The vorticity at which a superconducting disc nucleates in a non-uniform field

The linearized Ginzburg–Landau operator H = (−i∇ − A)² + 4r² acts on the continuum disc r < 1, with ∂ψ/∂r = 0 at r = 1. The field is B = −2 + 4r², plus a line of 0.25 flux quanta at the centre, where ψ vanishes, so A_φ = 0.25/r − r + r³. Which angular factor e^(imφ) has the lowest level E, and what is E?

Bounds are rounded outwards (lower ones down, upper ones up). Gaps come from the printed numbers.

The enclosed flux is Φ = 0.25 − r² + r⁴ quanta, and sector m has the potential (m − Φ)²/r² + 4r². Since 0 ≤ Φ ≤ 0.25, any m < 0 or m > 1 has a higher potential everywhere than the nearer of those two, and can't be lowest. Put x = r² and write the radial function as r^|m − 0.25| f(x). For f > 0 obeying the boundary conditions, a sector's lowest level lies within the range of Hf/f (Barta). When its numerator and denominator are expanded in x^j(1 − x)^(n − j), with n the larger degree, Hf/f is a weighted mean of the ratios of their coefficients. Numerical solutions suggest separating the sectors at 4.2.

m = 0: Hf = [−8x f″ − 10f′ − (1 − 11x + 4x² − 2x³)f]/2, with f′(1) = −(1/8)f(1).
  f = 10 − 3x + x², f′ = −3 + 2x,
  Hf/f = (20 + 77x − 74x² + 43x³ − 10x⁴ + 2x⁵)/(20 − 6x + 2x²).
The ratios are 20/20 ≈ 1.00, 177/94 ≈ 1.88, 434/178 ≈ 2.44, 483/170 ≈ 2.84, 262/82 ≈ 3.20, 58/16 ≈ 3.63, all below 4.2.

m = 1: Hf = [−8x f″ − 14f′ + (3 + 7x − 4x² + 2x³)f]/2, with f′(1) = −(3/8)f(1).
  f = 12 − 5x + x², f′ = −5 + 2x,
  Hf/f = (106 + 25x − 80x² + 51x³ − 14x⁴ + 2x⁵)/(24 − 10x + 2x²).
The ratios are 106/24 ≈ 4.42, 555/110 ≈ 5.05, 1080/202 ≈ 5.35, 1021/186 ≈ 5.49, 478/86 ≈ 5.56, 90/16 ≈ 5.63, all above 4.2.

So the ground state has m = 0. Polynomials fitted to flatten Hf/f about the numerical energies, checked exactly, for it and for m = 1, which lies about 2.83 higher:
degree | E ≥ | E ≤ | m = 1 level ≥ | ≤ | E's gap/splitting | seconds
3 | 2.41 | 2.59 | 5.27 | 5.40 | 0.064 | 0.01
4 | 2.500 | 2.517 | 5.329 | 5.343 | 0.0060 | 0.02
6 | 2.50855 | 2.50873 | 5.33579 | 5.33591 | 6.4e-5 | 0.02
8 | 2.5086383 | 2.5086395 | 5.33585044 | 5.33585112 | 4.2e-7 | 0.03

The candidate sectors' lowest levels are about 2.509 (m = 0) and 5.336 (m = 1).

The lowest sector as B is scaled, with the flux line fixed:
factor | m | lower | upper
0.3 | 0 | 2.6051 | 2.6052
0.55 | 0 | 2.5610 | 2.5611
0.85 | 0 | 2.5222 | 2.5223
1 | 0 | 2.5086 | 2.5087
1.1 | 0 | 2.5016 | 2.5017
So E is lower at factor 0.55 than at 0.3, although the field is stronger.